Sums of squares for the gap of a 5-state chain with a matrix-product ground state

On an infinite chain with the states |0⟩, |1⟩, |2⟩, |3⟩, |4⟩, Ω has amplitudes ⋯A(s₁)A(s₂)⋯, where
A(0) = [[0,0,0], [0,0,0], [2,0,0]]
A(1) = [[0,0,1], [0,0,0], [0,0,0]]
A(2) = [[0,2,0], [0,0,1], [0,0,0]]
A(3) = [[1,0,0], [0,1,0], [0,0,2]]
A(4) = [[0,0,0], [1,0,0], [0,1,0]]
In H = Σhᵢ, each h projects 2 adjacent sites on the kernel of their density matrix in Ω. Bound the bulk gap Δ.

All bounds are rounded outwards (lower ones down, upper ones up). The percentage width comes from the printed bounds, as does the percentage after “at least”, which is rounded down.

The entries of A(s₁)A(s₂) give the 2-site states that occur in Ω:
(1,1): 2|10⟩ + 2|24⟩ + |33⟩
(1,2): |14⟩ + 2|23⟩ + 2|32⟩
(1,3): 2|13⟩ + 2|22⟩ + |31⟩
(2,1): 2|20⟩ + |34⟩ + |43⟩
(2,2): |24⟩ + |33⟩ + 2|42⟩
(2,3): 2|23⟩ + |32⟩ + |41⟩
(3,1): 2|03⟩ + 4|30⟩ + |44⟩
(3,2): 4|02⟩ + 2|34⟩ + |43⟩
(3,3): 2|01⟩ + 4|33⟩ + |42⟩
They span 9 of 25 dimensions. Products of length 2 span all 3×3 matrices and 3 sites have exactly 9 zero-energy states. So on any longer stretch those differ only by their end indices, and Ω is the infinite chain's only one. The range of h, split into the parts P that it does not mix, is the orthogonal complement, spanned by these orthogonal vectors (squared norms in brackets):
P₁: φ₁ = |00⟩ (1); φ₂ = |04⟩ (1); φ₃ = |11⟩ (1); φ₄ = |12⟩ (1); φ₅ = |21⟩ (1); φ₆ = |40⟩ (1)
P₂: φ₇ = 4|01⟩ − |10⟩ + 2|24⟩ − 2|33⟩ (25); φ₈ = 39|01⟩ + 84|10⟩ − 68|24⟩ − 32|33⟩ + 50|42⟩ (16725)
P₃: φ₉ = |02⟩ + |20⟩ − 2|34⟩ (6); φ₁₀ = |02⟩ + 3|20⟩ + 2|34⟩ − 8|43⟩ (78)
P₄: φ₁₁ = 2|03⟩ − |30⟩ (5); φ₁₂ = |03⟩ + 2|30⟩ − 10|44⟩ (105)
P₅: φ₁₃ = |13⟩ − |22⟩ (2); φ₁₄ = |13⟩ + |22⟩ − 4|31⟩ (18)
P₆: φ₁₅ = |23⟩ − |32⟩ − |41⟩ (3); φ₁₆ = 2|14⟩ − |32⟩ + |41⟩ (6)

The transfer map E(X) = ΣA(s)XA(s)ᵀ is [[1,4,1], [1,1,1], [4,1,4]] on X₁₁,X₂₂,X₃₃, [[1,2], [1,2]] on X₁₂,X₂₃ (likewise transposed) and 2 on X₁₃ (likewise transposed). From x⁴(x − 2)²(x − 3)²(x − 6) = 0 its top eigenvalue is λ = 6, with left eigenvector L = diag(1, 1, 1) and right R = diag(3, 2, 7). The next in modulus is 3, so the correlation length is 1.44.

Upper bound. Superpose, with phases zˣ = e^(ikx), the states in which site x has B in place of A, where B(0) = 4e₃₂, B(1) = 0, B(2) = 4e₁₃, B(3) = 2e₁₂ + e₂₃, B(4) = e₂₂ + 2e₃₃ in matrix units eᵢⱼ. A term of H feels only the copies with B under it, and each φ with N ≠ 0 contributes:
φ | N = ⟨φ|BA + zAB⟩ | tr(N†LNR)/‖φ‖²
φ₂ | 4e₃₁ | 48
φ₆ | 4e₃₁ | 48
φ₇ | (4−4z)e₁₂ + (−4+2z)e₂₃ | 204/25 − (176/25) cos k
φ₈ | (−336+136z)e₁₂ + (−14+32z)e₂₃ | 16.22 − 11.30 cos k
φ₉ | 4e₁₁ + (−2+2z)e₂₂ + 4e₃₃ | 88/3 − (8/3) cos k
φ₁₀ | 28e₁₁ + (−6−2z)e₂₂ + (−28+8z)e₃₃ | 4184/39 − (1544/39) cos k
φ₁₁ | −2e₂₁ + 8e₃₂ | 28
φ₁₂ | −6e₂₁ + (−16+10z)e₃₂ | 164/21 − (128/21) cos k
φ₁₅ | (6−2z)e₁₃ | 280/3 − 56 cos k
φ₁₆ | −2e₁₃ | 14/3
The sum 390.8 − 122.7 cos k, over λ²tr(LR) = 432, is the energy per site: 0.6206 at k = 0. Copies 0,1,2,3 sites apart overlap by 21/8, 11/9, 44/81, 22/81, and the Fourier sum of all overlaps is the squared norm per site, 4693/648. So Δ ≤ 0.0857. The single mode Σₓe^(ikx)(Oₓ − ⟨O⟩)Ω with O = |2⟩⟨1| and k = 0 gives 0.270. Optimizing B on 1, 2, 3 sites (36, 180, 900 parameters, 6 s) gives Δ ≤ 0.0843, 0.0784, 0.0779 at k = 0.

Lower bounds. Let εₘ be the least nonzero level of m consecutive terms with open ends. Terms more than 1 apart commute, so their products are ≥ 0, and ‖h‖ ≤ 1. Squaring the block and adding its translates, as Knabe did, then gives Δ ≥ (mεₘ − 1)/(m − 1), which no length below makes positive. More flexibly, a semidefinite program makes Σᵢⱼhᵢhⱼ/(m − |i − j|) − γΣhᵢ/m + Y⊗1 − 1⊗Y ≥ 0 on the block, where Y acts on the excited states of m − 1 terms, within each class of strings that they connect. Over all translates Y cancels and only distant products are missing, so H² ≥ γH and Δ ≥ γ.
m | largest matrix | εₘ ≥ | unknowns in Y | γ | seconds
2 | 19 | 0.1705 | 21 | fails (≈ −0.44) | 0.07
3 | 85 | 0.1456 | 768 | 0.0599 | 1
4 | 381 | 0.1207 | – | not run | 0.5

What mattered at m = 3. Each version of that inequality is limited by a worst block state (uncertified), whose products at distance 0, 1, … add up to about the best γ, in units of its energy. With Y = 0 it has 17, 51, 32% of its energy on successive terms, whereas Y forces equal shares.
version | % of its energy in the leading parts of h | products by distance | γ
Y = 0 | P₁: 43, P₃: 34, P₄: 13, P₆: 8, the rest: 2 | 1.000, −1.288, 0.024 | none
no products beyond distance 1 | P₁: 24, P₆: 22, P₂: 18, P₃: 14, the rest: 22 | 1.000, −1.156 | none
full | P₃: 32, P₁: 32, P₆: 17, P₄: 13, the rest: 6 | 1.0000, −0.9840, 0.0439 | 0.0599
The best trial state puts 32, 3, 34, 13, 2, 16% of its energy in P₁, P₂, P₃, P₄, P₅, P₆.

So 0.0599 ≤ Δ ≤ 0.0779, a width of 23% of the upper bound. The level ε₄ exceeds Δ by at least 54%. A ring of 6 sites has gap 0.0773 (uncertified).